Smearing bounds for a quantum plasma of three species

Point charges Z fill space on a rigid background of charge density −3/(4πr_s³), with Coulomb forces, in Hartree units. We bound the ground-state energy per particle, ε, at r_s = 0.05, 0.2, 1 and 8.

Species | Fixed share | Z | Mass | Statistics
A | 0.3 | 1 | 1 | Bose
B | 0.6 | 3 | 2 | Fermi, four flavours
C | 0.1 | 5 | 8 | Fermi, four flavours

Bounds are rounded outwards (lower ones down, upper ones up) unless marked ≈, and each species' trial energy is rounded up. Gaps come from the printed numbers.

Following Lieb and Narnhofer, smear each charge over a radius R, with a share Q(y) of it within yR. By Newton's theorem that lowers the repulsion, and with the self-energies Z²α/R added the electrostatic energy is positive. Here α = (1 + ∫₀¹Q²/y² dy)/2. The background costs ZβR²/(2r_s³) more, with β = ∫₀¹y² dQ. The best R = r_s∛(Zα/β) bounds the potential energy by −cZ^(5/3)/r_s, where c = (3/2)∛(α²β).

(a) The density ∝ (1 + 2y)(1 − y)/y² has Q = (6/5)y + (3/5)y² − (4/5)y³, so Q²/y² = 36/25 + (36/25)y − (39/25)y² − (24/25)y³ + (16/25)y⁴. Then 2α = 1 + 36/25 + 18/25 − 13/25 − 6/25 + 16/125 = 316/125, and β = 2/5 + 3/10 − 12/25 = 11/50. So ∛(α/β) = 1.791 and c ≤ 1.0586.

(b) The density ∝ y²(1 + 5y²)(1 − y) has Q = (168/103)y⁵ − (140/103)y⁶ + (600/103)y⁷ − (525/103)y⁸, so Q²/y² = (28224/10609)y⁸ − (47040/10609)y⁹ + (221200/10609)y¹⁰ − (344400/10609)y¹¹ + (507000/10609)y¹² − (630000/10609)y¹³ + (275625/10609)y¹⁴. Then 2α = 1 + 3136/10609 − 4704/10609 + 221200/116699 − 28700/10609 + 39000/10609 − 45000/10609 + 18375/10609 = 141076/116699, and β = 120/103 − 105/103 + 1400/309 − 420/103 = 185/309. So ∛(α/β) = 1.003 and c ≤ 0.9038.

(c) The density ∝ (1 + 4y²)(1 − y⁴) has Q = (105/172)y³ + (63/43)y⁵ − (45/172)y⁷ − (35/43)y⁹, so Q²/y² = (11025/29584)y⁴ + (6615/3698)y⁶ + (27027/14792)y⁸ − (3255/1849)y¹⁰ − (68535/29584)y¹² + (1575/3698)y¹⁴ + (1225/1849)y¹⁶. Then 2α = 1 + 2205/29584 + 945/3698 + 3003/14792 − 3255/20339 − 68535/384592 + 105/3698 + 1225/31433 = 5673570/4494919, and β = 63/172 + 45/43 − 35/172 − 315/473 = 257/473. So ∛(α/β) = 1.051 and c ≤ 0.9006.

The uniform ball has α = β = 3/5 and c = 9/10, the best of these. Here ⟨Z^(5/3)⟩ = 0.3 + 0.6 × 6.24025 + 0.1 × 14.6201 = 5.50616, which one radius for all would raise to ∛(⟨Z²⟩²⟨Z⟩) = ∛(8.2² × 2.6) = 5.59157. Ideal Fermi seas bound the kinetic energy by (0.6 × 0.130942 + 0.1 × 0.00991404)/r_s² ≈ 0.0795566/r_s². From above, fermions take the best of a Fermi sea, a polarized one and a polarized determinant of Gaussians on a bcc lattice while bosons take a Bogoliubov state or a bcc crystal of Gaussians. The species are either mixed but independent, or apart in neutral domains, and the table has each one's energy per particle.

r_s | 0.05 | 0.2 | 1 | 8
ε ≥, uniform balls of one radius | −68.83 | −23.18 | −4.953 | −0.6279
ε ≥, (a) | −84.76 | −27.16 | −5.750 | −0.7274
ε ≥, (b) | −67.71 | −22.90 | −4.897 | −0.6209
ε ≥, (c) | −67.36 | −22.81 | −4.880 | −0.6187
ε ≥, uniform balls with R ∝ ∛Z | −67.29 | −22.79 | −4.876 | −0.6182
A mixed | −1.99 (Bogoliubov) | −0.63 (Bogoliubov) | −0.153 (Bogoliubov) | −0.0320 (crystal)
B mixed | 12.23 (sea) | −7.68 (polarized) | −3.418 (crystal) | −0.5506 (crystal)
C mixed | −104.74 (crystal) | −31.98 (crystal) | −7.039 (crystal) | −0.9198 (crystal)
ε ≤, mixed | −3.73 | −7.99 | −2.800 | −0.4319
A apart | −3.53 (Bogoliubov) | −1.16 (Bogoliubov) | −0.293 (Bogoliubov) | −0.0469 (crystal)
B apart | 21.55 (sea) | −7.47 (polarized) | −3.753 (crystal) | −0.6175 (crystal)
C apart | −156.40 (crystal) | −52.22 (crystal) | −11.912 (crystal) | −1.5842 (crystal)
ε ≤, apart | −3.76 | −10.05 | −3.530 | −0.5429
best gap/(0.9⟨Z^(5/3)⟩/r_s) | 64% | 51% | 27% | 12%